Coupled CH₃ and CD₃ tops in methyl pyruvate

In methyl pyruvate (SMILES COC(=O)C(C)=O), with the dihedrals O(terminal)–C–C–O near 180° and O–C–O–C near 0°, top 1 is a CH₃ on C and top 2 a CD₃ on O. Let φᵢ be top i's angle from the potential's minimum, right-handed about the bond that points out to it. With pᵢ = −i∂/∂φᵢ, yᵢ = 1 − cos 3φᵢ and sᵢ = sin 3φᵢ, the model on the torus is, in cm⁻¹,

H = 5.34p₁² + 2.77p₂² − 0.24p₁p₂ + 191y₁ + 215y₂ + 3y₁y₂.

The potential was fitted to MP2/def2-TZVP energies of relaxed structures (rms error 7 cm⁻¹), and the kinetic terms come from the moments of inertia; the rounded numbers define H. Each pᵢ is conserved modulo 3. Let E(σ₁,σ₂) be the lowest level with pᵢ ≡ σᵢ, and bound E(0,0), E(1,0), E(0,1), E(1,1) and E(1,−1) well enough to order them. All claims are about this model, not about experiment.

Bounds, including derived ones and the separated tops' levels, are rounded outwards (lower ones down, upper ones up), unless marked ≈. The percentage comes from the printed numbers.

First separate the tops, using −0.24p₁p₂ ≥ −0.12(p₁² + p₂²) and 3y₁y₂ ≥ 0. Then H ≥ h₁ + h₂, with h₁ = 5.22p₁² + 191y₁ and h₂ = 2.65p₂² + 215y₂. Plane waves with a bounded tail give their two lowest levels from below: h₁ has 63.888 and 184.973 for σ = 0, and 63.899 and 184.588 for σ = ±1; h₂ has 49.095 and 143.983 for σ = 0, and 49.095 and 143.98 for σ = ±1. The sum of the two tops' lowest levels bounds a sector's lowest level. The smaller sum with one top excited, β, bounds its next level.

sector | separable bound | β
(0,0) | 112.983 | 207.871
(1,0) | 112.994 | 207.882
(0,1) | 112.983 | 207.868
(1,1) | 112.994 | 207.879
(1,−1) | 112.994 | 207.879

Against the upper bound E(0,0) ≤ 114.789391 found below, this is 1.81 too low (1.6% of E(0,0), in 300 ms), whereas the product state closest to the last Ritz vector below gives E(0,0) ≤ 114.803, 0.014 higher. Switching on one coupling at a time (uncertified), −0.24p₁p₂ moves the level by −0.013 and leaves a slack of 1.7; 3y₁y₂ moves the level by 0.064 and leaves a slack of 0.066.

In waves with pᵢ = σᵢ + 3kᵢ, the diagonal is the kinetic energy plus 409, and the elements for a step in (p₁, p₂) are −97 for ±(3, 0), −109 for ±(0, 3), 0.75 for ±(3, 3) and 0.75 for ±(3, −3). Keep |kᵢ| ≤ M. The Ritz vector's mean and variance, evaluated exactly, go into Temple's inequality with β. In the table it first beats the separable bound at M = 3, where it is 114.978 − 102.03/(207.871 − 114.978) ≈ 113.88 for E(0,0). Differences between sectors are taken before the levels' bounds are rounded.

M | E(0,0) | E(1,0) − E(0,0) | E(0,1) − E(0,0) | E(1,1) − E(1,−1) | time
1 | [−14, 154] | [−177, 170] | [−173, 169] | [−188, 188] | –
2 | [103, 119] | [−16, 16] | [−16, 16] | [−18, 18] | 20 ms
3 | [113.8, 115.0] | [−1.2, 1.2] | [−1.4, 1.2] | [−1.6, 1.6] | 30 ms
4 | [114.753, 114.795] | [−0.031, 0.055] | [−0.07, 0.05] | [−0.08, 0.08] | 50 ms
5 | [114.78866, 114.78947] | [0.0116, 0.0133] | [−0.0016, 0.0010] | [−0.0017, 0.0017] | 70 ms
6 | [114.789382, 114.789391] | [0.012481, 0.012499] | [3.6×10⁻⁵, 6.7×10⁻⁵] | [−2.2×10⁻⁵, 2.2×10⁻⁵] | 90 ms
7 | [114.789390, 114.789391] | [0.012489, 0.012490] | [5.664×10⁻⁵, 5.685×10⁻⁵] | [−1.7×10⁻⁷, 1.5×10⁻⁷] | 100 ms
8 | [114.789390, 114.789391] | [0.012489, 0.012490] | [5.6788×10⁻⁵, 5.6790×10⁻⁵] | [−8.9×10⁻⁹, −7.4×10⁻⁹] | 300 ms
9 | [114.789390, 114.789391] | [0.012489, 0.012490] | [5.6789×10⁻⁵, 5.6790×10⁻⁵] | [−8.1494×10⁻⁹, −8.1456×10⁻⁹] | 300 ms

The sign of E(1,0) − E(0,0) is fixed at M = 5, the sign of E(0,1) − E(0,0) is fixed at M = 6 and the sign of E(1,1) − E(1,−1) is fixed at M = 8. The last row's bounds also put E(1,0) − E(0,1) in [0.012432, 0.012433] and E(1,1) − E(1,0) in [5.6785×10⁻⁵, 5.6786×10⁻⁵], so the order in methyl pyruvate is E(0,0) < E(0,1) < E(1,0) < E(1,1) < E(1,−1). The splitting E(1,0) − E(0,0) is 374.41 to 374.45 MHz. For independent tops the splittings would add; here the mean of E(1,±1) departs from that by an amount in [1.80×10⁻¹⁰, 1.86×10⁻¹⁰].

Gaps and ratios use the printed bounds unless stated. Intermediate decimals and uncertified values are each rounded from full precision. The conclusions use the row M = 9.